Bosons with frustrated hopping on the face-centred cubic lattice at fixed chemical potential: moment bootstrap

Each site of the infinite face-centred cubic lattice holds any number of bosons, n = b†b. A site has 12 neighbours.
H = Σ_⟨ij⟩ (b_i†b_j + h.c.) + 30 Σ n_i(n_i − 1) − 24 Σ n_i.
Bound e, the lowest energy per site over all particle numbers.

Bounds and proved ranges are rounded outwards (lower ends down, upper ends up). Gaps come from the rounded bounds.

For a first lower bound, dropping (b_i + b_j)†(b_i + b_j) ≥ 0 from every bond leaves 30n(n − 1) − 36n on each site. For n = 0, 1, 2, … this convex function starts 0, −36, −12, 72, so e ≥ −36.

Trial states give the upper bounds −24 from mean-field theory, which has n = 1; −24.090 from a product of clusters of 4 sites.

The bootstrap works with the moments of a large periodic lattice's ground state, which stays a ground state when averaged over the space group, complex conjugation and the global phase. Let 1 be a neighbour of site 0, and average over the choices. Then
e = −24⟨n⟩ + 30⟨b†²b²⟩ + 12⟨b₀†b₁⟩.
Minimizing this under constraints that the ground state obeys gives a lower bound. For any operators O, the matrix ⟨O†O′⟩ is positive (positivity), and ⟨[H, O]⟩ = 0 (stationarity). As no O can lower the energy, the matrix G(O, O′) = ½⟨O†[H, O′] + O′†[H, O]⟩ is positive too (stability). For example,
G(b, b) = 24⟨n⟩ − 60⟨b†²b²⟩ − 12⟨b₀†b₁⟩
G(b†, b†) = −24 + 96⟨n⟩ + 60⟨b†²b²⟩ + 12⟨b₀†b₁⟩
G(n, n) = −12⟨b₀†b₁⟩
G(b², b²) = −12⟨b†²b²⟩ − 120⟨b†³b³⟩ − 24⟨b₀†²b₀b₁⟩
G(b†b², b†b²) = −36⟨b†²b²⟩ − 156⟨b†³b³⟩ − 60⟨b†⁴b⁴⟩ − 24⟨b₀†²b₀b₁⟩ − 12⟨b₀†³b₀²b₁⟩
G(b†², b†²) = 24 + 768⟨n⟩ + 732⟨b†²b²⟩ + 120⟨b†³b³⟩ + 48⟨b₀†b₁⟩ + 24⟨b₀†²b₀b₁⟩
G(b, b†b²) = −36⟨b†²b²⟩ − 60⟨b†³b³⟩ − 12⟨b₀†²b₀b₁⟩

The first rung is positivity for the operators 1, b₀², b₀³, and b, b† and n on site 0 and its 12 neighbours. Later rungs add stationarity and stability, which grow with the moments in use, and these groups of operators with their adjoints (not counting any that the first rung has):
hops (24 operators): b_i†b_j, n_j on bonds at site 0
cubics (122 operators): b_i, n_i b_i, n_i b_j, b_i†b_j² on the hops' bonds
pairs (49 operators): b_i², b_i b_j there
quartics (73 operators): b_i†²b_i², b_i†²b_i b_j, n_i n_j there
integers: ⟨O†(n₀ − m)(n₀ − m − 1)O′⟩ is positive, for m = 0…3 and O of degree 2 or less
Each dual certificate is checked in interval arithmetic. Its residual is controlled by a priori bounds ⟨b†ᵏbᵏ⟩ ≤ 1.6, 0.97, 0.32, 0.17, … for k = 1, 2, …, which follow from G(bᵏ, bᵏ) ≥ 0.

Each row keeps the earlier constraints. Where there was a choice, the first column shows the gap that each candidate would leave, and the best was taken. Gaps to −24.090 are relative to the size of the best trial state's hopping energy, which is 0.173.
gap if added | added | moments | largest matrix | e ≥ | gap | seconds (other candidates excluded)
– | first rung | 11 | 14 | −28.001 | 2261% | 0.02
– | stationarity and stability | 19 | 14 | −28.001 | 2261% | 0.05
hops 704%, cubics 418%, pairs 2261%, quartics 2261%, integers 2261%* | cubics | 88 | 74 | −24.813 | 418% | 0.3
hops 242%, pairs 410%, quartics 235%, integers 203% | integers | 154 | 74 | −24.442 | 203% | 0.6
hops 203%*, pairs 203%*, quartics 203% | quartics | 203 | 87 | −24.442 | 203% | 1
hops 195%, pairs 200% | hops | 913 | 111 | −24.428 | 195% | 18
– | pairs | 913 | 111 | −24.427 | 195% | 18
The last rung has 40 stationarity equations. Its gap is 570% without stability, 224% without cubics, 203%* without quartics, 200% without hops, 197% without integers and still 195% without pairs or without stationarity. An asterisk means that the solver stalled short of the optimum, and the entry is the best that was certified with those constraints or some of them.

Some optimal moments of the first and last rungs follow. They are uncertified, and quantities at an optimum use their unrounded values. Extremizing a moment on the last rung, with the energy held below the best trial state's, proves a range for it. A dash marks a first-rung moment that isn't in e, or a range that wasn't calculated.
moment | first rung | last rung | proved range
⟨n⟩ | 1.000 | 0.999 | 0.982 to 1.003
⟨b†²b²⟩ | 0.0000 | 0.0144 | 0.0069 to 0.0167
⟨b₀†b₁⟩ | −0.333 | −0.073 | −0.081 to −0.040
⟨n₀n₁⟩ | – | 0.998 | –
⟨b†³b³⟩ | – | 0.00005 | –
At the last optimum, G(b, b†b²)² ≤ G(b, b) G(b†b², b†b²) reads 0.0875² ≤ 24.0 × 0.344. The bounds leave open whether the density is exactly 1. In all, −24.427 ≤ e ≤ −24.090. Fitted to the last rung's moments, the operator A ≈ b₀ − 3.98n₀b₀ − 0.18 Σ_j b_j + 0.012n₀ Σ_j b_j + 2.52 Σ_j n_j b_j has ⟨A†A⟩ = 6.4×10⁻⁶ before rounding, against 1.0 for its first term alone, so its square is a nearly tight constraint.

With stationarity, stability, cubics, integers and quartics added, at other chemical potentials:
coefficient of Σ n | e ≥ | trial state's e | ⟨n⟩
−9 | −9.45 | −9.09 | 0.930 to 1.003
−39 | −39.45 | −39.09 | 0.989 to 1.011
−54 | −55.42 | −54.29 | 0.99 to 1.59